Ising model on the square lattice, with J₁, J₂, J₃ and J₆

The infinite square lattice consists of the integer points (x, y), with metric R² = x² + y². Each site has a spin σ = ±1, and H = Σ J σᵢσⱼ, counting each pair once, with couplings labelled by symmetry class.

class | R² | example | pairs per site
1 | 1 | (0,0) to (1,0) | 2
2 | 2 | (0,0) to (1,1) | 2
3 | 4 | (0,0) to (2,0) | 2
6 | 9 | (0,0) to (3,0) | 2

Bound the ground-state energy per site, E₀, for (J₁, J₂, J₃, J₆) = (6, 2, 2, 1), (3, 2, 1, 1), (−8, 9, −5, −8), (−3, −1, 1, 1), (6, 1, 2, −2), (4, 3, 4, 3), (−8, 4, 1, 1) and (−12, 3, 2, 1).

With spatial averages C = ⟨σᵢσⱼ⟩, the energy per site is E = 2J₁C₁ + 2J₂C₂ + 2J₃C₃ + 2J₆C₆. An inequality that holds in every state of a small cluster can be averaged over all the cluster's symmetry images. That makes it a linear constraint on these moments in any configuration, periodic or not. Below, a, b, c, … are the values on a cluster's sites, in order, and brackets give the classes of their pairs. Each step adds a constraint that the last optimum violates, and minimizes E again. The steps were picked from a wider search, with the final certificate known.

For (6, 2, 2, 1), E = 12C₁ + 4C₂ + 4C₃ + 2C₆. Term by term, E ≥ −22 at the moments (C₁, C₂, C₃, C₆) = (−1, −1, −1, −1).
On the straight row a (0,0), b (1,0), c (2,0) [ab, bc in class 1; ac in 3], ⟨(a+b+c)²⟩ = 3 + 4C₁ + 2C₃ ≥ 1, as the sum is odd, so L₁ = 1 + 2C₁ + C₃ ≥ 0. It was −2 at the last optimum; now linear programming gives E ≥ −14 at (−1, −1, 1, −1).
On the right triangle a (0,0), b (1,0), c (0,1) [ab, ac in 1; bc in 2], (a+b+c)² ≥ 1 gives L₂ = 1 + 2C₁ + C₂ ≥ 0. It was −2; now E ≥ −10 at (0, −1, −1, −1).
On (0,0), (1,0), (3,0) [ab in 1; bc in 3; ac in 6], (a+b+c)² ≥ 1 gives L₃ = 1 + C₁ + C₃ + C₆ ≥ 0. It was −1; now E ≥ −8 at (0, −1, −1, 0).
On (0,0), (2,0), (1,1) [ac, bc in 2; ab in 3], (a+b+c)² ≥ 1 gives L₄ = 1 + 2C₂ + C₃ ≥ 0. It was −2; now E ≥ −22/3 at (−1/3, −1/3, −1/3, −1/3).
On the centred square a (0,−1), b (−1,0), c (0,0), d (1,0), e (0,1) [ac, bc, cd, ce in 1; ab, ad, be, de in 2; ae, bd in 3], ⟨(a+b+c+d+e)²⟩ = 5 + 8C₁ + 8C₂ + 4C₃ ≥ 1, so L₅ = 1 + 2C₁ + 2C₂ + C₃ ≥ 0. It was −2/3; now E ≥ −7 at (−1/2, 0, 0, −1/2).
The certificate is E + 7 = (3/2)L₁ + 3L₂ + 2L₃ + (1/2)L₅, in which no term is negative. From above, a search of periodic cells suggests σ = −1 only where 2x + y ≡ 0, 1 mod 4 (4-site cell). Per cell 6 of 8, 4 of 8, 4 of 8 and 6 of 8 pairs are antiparallel, which matches the optimum, so E₀ = −7.
Relative to the ordering energy (a uniformly random configuration’s energy minus this one’s), 7, the gap went 214%, 100%, 43%, 14%, 4.8%, 0, and dropping one constraint reopens it to 43% (L₁), 43% (L₂), 14% (L₃) or 4.8% (L₅). For general couplings the multipliers are (J₁ − 2J₂ + 2J₃ − 3J₆)/2 on L₁, J₁ − 2J₃ + J₆ on L₂, 2J₆ on L₃ and (2J₂ + 2J₃ − J₁ − J₆)/2 on L₅. Varying J₆ alone, the proof holds for 0 ≤ J₆ ≤ 2. Above 2 the structure is beaten by σ = −1 only where x + y ≡ 0 mod 2 (2-site √2×√2 cell), with moments (−1, 1, 1, −1).

For (3, 2, 1, 1), E = 6C₁ + 4C₂ + 2C₃ + 2C₆. With L₁ to L₅, E ≥ −14/3 at (−1/3, −1/3, 1/3, −1).
The certificate is E + 14/3 = (4/3)L₂ + (2/3)L₃ + (4/3)L₅ + (4/3)(1 + C₆). Take σ = −1 only where 3x + y ≡ 0, 1, 2 mod 6 (6-site cell). Per cell 8 of 12, 8 of 12, 4 of 12 and 12 of 12 pairs are antiparallel, which matches the optimum, so E₀ = −14/3.
Relative to the ordering energy, 14/3, dropping one constraint reopens the gap to 29% (L₂), 7.1% (L₃) or 11% (L₅). As C₃ = 1/3 − (2/3)L₂ + (2/3)L₃ + (1/3)L₅ − (2/3)(1 + C₆), any configuration within ε of E₀ has 1/3 − (1/2)ε ≤ C₃ ≤ 1/3 + ε.

For (−8, 9, −5, −8), E = −16C₁ + 18C₂ − 10C₃ − 16C₆. With L₁ to L₅, E ≥ −60 at (1, −1, 1, 1).
On the sites of L₂, (b+c−a)² ≥ 1 gives L₆ = 1 − 2C₁ + C₂ ≥ 0. It was −2; now E ≥ −44 at (0, −1, 1, 1).
On the sites of L₃, (a+b−c)² ≥ 1 gives L₇ = 1 + C₁ − C₃ − C₆ ≥ 0. It was −1; now E ≥ −32 at (1/5, −3/5, 1/5, 1).
On the sites of L₅, ⟨(a+b−c+d+e)²⟩ = 5 − 8C₁ + 8C₂ + 4C₃ ≥ 1, so L₈ = 1 − 2C₁ + 2C₂ + C₃ ≥ 0. It was −2/5; now E ≥ −92/3 at (1/3, −1/3, 1/3, 1).
The certificate is E + 92/3 = (34/3)L₆ + (40/3)L₇ + (10/3)L₈ + (8/3)(1 − C₆). Take σ = −1 only where y ≡ 0 mod 3 (3-site cell). Per cell 2 of 6, 4 of 6, 2 of 6 and 0 of 6 pairs are antiparallel, which matches the optimum, so E₀ = −92/3.
Relative to the ordering energy, 92/3, the gap went 96%, 43%, 4.3%, 0, and dropping one constraint reopens it to 37% (L₆), 43% (L₇) or 4.3% (L₈). The simpler choice of σ = −1 only where y ≡ 0 mod 2 (2-site cell) has moments (0, −1, 1, 0), so the certificate's nonzero term is 1 − C₆ = 1, and it lies (8/3)·1 = 8/3 above the lower bound.

For (−3, −1, 1, 1), E = −6C₁ − 2C₂ + 2C₃ + 2C₆. With L₁ to L₈, E ≥ −12 at (1, 1, −1, −1).
On the sites of L₁, (a−b+c)² ≥ 1 gives L₉ = 1 − 2C₁ + C₃ ≥ 0. It was −2; now E ≥ −8 at (1, 1, 1, −1).
On the sites of L₃, (a−b+c)² ≥ 1 gives L₁₀ = 1 − C₁ − C₃ + C₆ ≥ 0. It was −2; now E ≥ −20/3 at (1/3, 1, −1/3, −1).
On the sites of L₄, (a+b−c)² ≥ 1 gives L₁₁ = 1 − 2C₂ + C₃ ≥ 0. It was −4/3; now E ≥ −16/3 at (1/3, 1/3, −1/3, −1).
The certificate is E + 16/3 = (7/3)L₉ + (4/3)L₁₀ + L₁₁ + (2/3)(1 + C₆). Take σ = −1 only where x − y ≡ 0, 1, 2 mod 6 (6-site cell). Per cell 4 of 12, 4 of 12, 8 of 12 and 12 of 12 pairs are antiparallel, which matches the optimum, so E₀ = −16/3.
Relative to the ordering energy, 16/3, the gap went 125%, 50%, 25%, 0, and dropping one constraint reopens it to 25% (L₉), 50% (L₁₀) or 25% (L₁₁). For general couplings the multipliers are (J₂ + 2J₃ − 2J₁)/3 on L₉, (−2J₁ − 2J₂ − 4J₃)/3 on L₁₀, −J₂ on L₁₁ and (2J₁ + 2J₂ + 4J₃ + 6J₆)/3 on (1 + C₆). Varying J₃ alone, the proof holds for 1/2 ≤ J₃ ≤ 2. Below 1/2 the structure is beaten by σ = +1 everywhere, with moments (1, 1, 1, 1).

For (6, 1, 2, −2), E = 12C₁ + 2C₂ + 4C₃ − 4C₆. With L₁ to L₁₁, E ≥ −28/3 at (−1/3, 0, −1/3, 1).
On a (−1,0), b (0,0), c (1,0), d (2,0), e (−1,1), f (0,1), g (1,1), k (2,1), l (0,2), m (1,2), o (2,2), add these lines, whose means follow the arrows:
  2(cd + cg + gm) + ae + bc + bf + dk + ef + fg + fl + gk + lm + mo → 16C₁
  7el + 2dg + af + be + bg + cf + ck + fm + gl + go + km → 18C₂
  2cm + bd + bl + do + lo − ac → 5C₃
  −3ad − 7ek → −10C₆
  2dm + al + bm + cl + co + fo − ag − 6kl → 0, in a further class 4, with R² = 5
  bo − am → 0, in a further class 5, with R² = 8
  eo − ak → 0, in a further class 7, with R² = 10
Over 2¹¹ states the least sum is −15, so L₁₂ = 15 + 16C₁ + 18C₂ + 5C₃ − 10C₆ ≥ 0. It was −2; now E ≥ −82/9 at (−1/3, 1/9, −1/3, 1).
The certificate is E + 82/9 = (41/9)L₁ + (10/9)L₇ + (1/9)L₁₂ + (16/9)(1 − C₆). Take σ = +1 only at (0,0), (2,0), (0,1), (1,2), with periods (3,0), (0,3) (9-site 3×3 cell). Per cell 12 of 18, 8 of 18, 12 of 18 and 0 of 18 pairs are antiparallel, which matches the optimum, so E₀ = −82/9.
Relative to the ordering energy, 82/9, the gap went 2.4%, 0, and dropping one constraint reopens it to 26% (L₁), 9.8% (L₇) or 2.4% (L₁₂). As C₁ = −1/3 + (1/3)L₁ + (1/3)L₇ − (1/3)(1 − C₆), any configuration within ε of E₀ has −1/3 − (3/16)ε ≤ C₁ ≤ −1/3 + (3/10)ε.

For (4, 3, 4, 3), E = 8C₁ + 6C₂ + 8C₃ + 6C₆. With L₁ to L₁₂, E ≥ −9 at (0, −1/2, 0, −1).
On a (1,1), b (2,0), c (−1,0), d (0,−1), e (0,2) [ab, cd, ea in 2; bc, de in 6], one of a ≠ b, b ≠ c, c ≠ d, d ≠ e, e ≠ a must fail. Their failure rates obey 3(1 + C₂)/2 + 2(1 + C₆)/2 ≥ 1, or L₁₃ = 3 + 3C₂ + 2C₆ ≥ 0. It was −1/2; now E ≥ −62/7 at (0, −3/7, −1/7, −6/7).
On a (0,−1), b (1,−1), c (−1,0), d (0,0), e (1,0), f (2,0), g (−1,1), k (0,1), l (0,2), add:
  4(ad + cd) + 3(ef + kl) + de + dk → 16C₁
  5ac + 4(ae + ck) + 2(bd + bf + dg + gl) + ek → 22C₂
  4(ak + ce) + 3(df + dl) → 14C₃
  6(al + cf) → 12C₆
  af + cl + el + fk − 2(bk + eg) → 0, in class 4
  2bg − 2fl → 0, in class 5
Over 2⁹ states the least sum is −20, so L₁₄ = 10 + 8C₁ + 11C₂ + 7C₃ + 6C₆ ≥ 0. It was −6/7; now E ≥ −26/3 at (0, −1/3, −1/3, −2/3).
On a cluster of 9 sites, optimized weights (not listed), checked on all 2⁹ states, give L₁₅ = 19 + 18C₁ + 28C₂ + 19C₃ + 8C₆ ≥ 0. It was −2; now E ≥ −25/3 at (−1/6, −1/3, 0, −5/6).
The certificate is E + 25/3 = 4L₃ + (1/18)L₅ + (1/9)L₁₄ + (1/6)L₁₅. Take σ = −1 only at (0,−1), (2,−1), (0,0), (3,0), (1,1), (3,1), (1,2), (3,2), (1,3), (2,3), (0,4), (2,4), with periods (4,0), (0,6) (24-site cell). Per cell 28 of 48, 32 of 48, 24 of 48 and 44 of 48 pairs are antiparallel, which matches the optimum, so E₀ = −25/3.
Relative to the ordering energy, 25/3, the gap went 8.0%, 6.3%, 4.0%, 0, and dropping one constraint reopens it to 38% (L₃), 0.14% (L₅), 0.50% (L₁₄) or 4.0% (L₁₅). The simpler choice of σ = −1 only where 3x + y ≡ 0, 1, 2 mod 6 (6-site cell) has moments (−1/3, −1/3, 1/3, −1), so the certificate's nonzero term is L₁₅ = 2, and it lies (1/6)·2 = 1/3 above the lower bound.

For (−8, 4, 1, 1), E = −16C₁ + 8C₂ + 2C₃ + 2C₆. With L₁ to L₁₅, E ≥ −9 at (1/2, 0, 0, −1/2).
On a (0,−1), b (1,−1), c (−1,0), d (0,0), e (1,0), f (2,0), g (0,1), k (1,1), add:
  −2(ab + gk) − 4(cd + ef) − 6(ad + be + dg + ek) − 8de → −44C₁
  4(ae + bd + dk + eg) + 3(ac + bf + cg + fk) → 28C₂
  4(ag + bk) → 8C₃
  4cf → 4C₆
  af + bc + ck + fg − 2(ak + bg) → 0, in class 4
Over 2⁸ states the least sum is −20, so L₁₆ = 5 − 11C₁ + 7C₂ + 2C₃ + C₆ ≥ 0. It was −1; now E ≥ −8 at (3/5, 1/5, 1/5, −1/5).
On a cluster of 10 sites, optimized weights (not listed), checked on all 2¹⁰ states, give L₁₇ = 5 − 11C₁ + 6C₂ + C₃ + C₆ ≥ 0. It was −2/5; now E ≥ −70/9 at (4/9, 1/9, −1/9, −2/3).
The certificate is E + 70/9 = (8/9)L₉ + (7/9)L₁₀ + (2/3)L₁₆ + (5/9)L₁₇. Take σ = −1 only where 3x − 2y ≡ 0, 1, 2, 3, 4, 5, 6, 8, 16 mod 18 (18-site cell). Per cell 10 of 36, 16 of 36, 20 of 36 and 30 of 36 pairs are antiparallel, which matches the optimum, so E₀ = −70/9.
Relative to the ordering energy, 70/9, the gap went 16%, 2.9%, 0, and dropping one constraint reopens it to 4.6% (L₉), 2.9% (L₁₀), 2.9% (L₁₆) or 2.9% (L₁₇). For general couplings the multipliers are (10J₃ + 6J₆ − 4J₁ − 10J₂)/9 on L₉, (J₁ − 2J₂ + 2J₃ + 21J₆)/9 on L₁₀, (2J₁ + 2J₂ + 4J₃ + 6J₆)/3 on L₁₆ and (−7J₁ − 4J₂ − 14J₃ − 21J₆)/9 on L₁₇. Varying J₃ alone, the proof holds for 1/2 ≤ J₃ ≤ 19/14. Below 1/2 the structure is beaten by σ = −1 only where y ≡ 0, 1, 2 mod 6 (6-site cell), with moments (2/3, 1/3, 1/3, 0).

For (−12, 3, 2, 1), E = −24C₁ + 6C₂ + 4C₃ + 2C₆. With L₁ to L₁₇, E ≥ −38/3 at (2/3, 1/3, 1/3, 0).
The certificate is E + 38/3 = 4L₆ + (16/3)L₉ + (5/3)L₁₀ + (1/3)L₁₇. Take σ = −1 only where y ≡ 0, 1, 2 mod 6 (6-site cell). Per cell 2 of 12, 4 of 12, 4 of 12 and 6 of 12 pairs are antiparallel, which matches the optimum, so E₀ = −38/3.
Relative to the ordering energy, 38/3, dropping one constraint reopens the gap to 11% (L₆), 17% (L₉), 26% (L₁₀) or 1.1% (L₁₇). The simpler choice of σ = +1 everywhere has moments (1, 1, 1, 1), so the certificate's nonzero term is L₁₇ = 2, and it lies (1/3)·2 = 2/3 above the lower bound.

The searches whose results were kept took 2 s.